Three bosons on a ring with a lattice of six wells

Three bosons (ħ = m = 1) move in the continuum on a ring of circumference 12, with −6 ≤ x ≤ 6, in the potential v(x) = −0.5 cos(πx). They have the softened dipolar repulsion w(r) = 1/(r² + 0.5625)^(3/2) along the chord r = (12/π)|sin(πΔx/12)|. E is the lowest level without flux. What does a flux Φ of half a quantum do?

Bounds, including those on w and one-particle levels, are rounded outwards (lower ones down, upper ones up). Gaps come from the printed numbers.

The lowest one-particle levels are:
Φ | orbital | free wavenumber | energy to first order in v | certified at least
0 | 1 | 0 | 0 + 0 | −0.026
0 | 2, 3 | ±(1/6)π | 0.137 + 0 ± 0 | 0.108, 0.108
0 | 4, 5 | ±(1/3)π | 0.548 + 0 ± 0 | 0.503, 0.503
½ | 1, 2 | ±(1/12)π | 0.034 + 0 ± 0 | 0.008, 0.008
Dropping w gives E ≥ −3 × 0.026 = −0.078, and w ≥ w(12/π) ≥ 0.016 for each of three pairs raises that to −0.030.

A preliminary trial state gives E ≤ 0.33. Bazley's inequality w ≥ P[P(w + c)⁻¹P]⁻¹P − c holds for any projection P and shift c > 0. If P keeps the orbital products with energy under the cutoff 0.33 + 3c, all others stay at or above 0.33, and a finite matrix gives the bound. Projected singly, the pairs in the orbitals (1,1,1), even or odd under exchange, would trade means for harmonic means:
pair | number | ⟨w⟩ | 1/⟨1/(w + 0.2)⟩ − 0.2
(1,1) even | 3 | 0.306 | 0.098
First order is about −0.078 + 3 × 0.306 ≈ 0.840. The cutoff 0.93 keeps 23 states and gives 0.273.

Rayleigh–Ritz gives upper bounds, and gaps are relative to w's effect, 0.398.
c | cutoff | states | lower | upper | gap | time
0.2 | 0.93 | 23 | 0.27 | 0.39 | 30% | 0.097 s
0.7 | 2.43 | 72 | 0.313 | 0.324 | 2.8% | 0.11 s
1.5 | 4.83 | 183 | 0.3187 | 0.3205 | 0.45% | 0.12 s
3 | 9.33 | 468 | 0.31978 | 0.32011 | 0.083% | 0.29 s
7 | 21.33 | 1545 | 0.319993 | 0.320009 | 0.0040% | 2.6 s
So 0.319993 ≤ E ≤ 0.320009.

The same method encloses the other state.
state | bound without w | main orbitals and weight | lower | upper | minus E
lowest level at Φ = ½ | 0.024 | degenerate | 0.419700 | 0.419716 | [0.099691, 0.099723]
The flux raises the ground state by between 0.099691 and 0.099723.

Other repulsions give:
w | ground state at Φ = 0 | at Φ = ½ | shift
0.1/(r² + 0.5625)^(3/2) | [0.00176, 0.00186] | [0.10239, 0.10249] | [0.10053, 0.10073]
0.25/(r² + 0.5625)^(3/2) | [0.08628, 0.08659] | [0.18673, 0.18704] | [0.10014, 0.10076]
0.5/(r² + 0.5625)^(3/2) | [0.18654, 0.18701] | [0.28667, 0.28713] | [0.09966, 0.10059]
1.5/(r² + 0.5625)^(3/2) | [0.41653, 0.41666] | [0.51602, 0.51615] | [0.09936, 0.09962]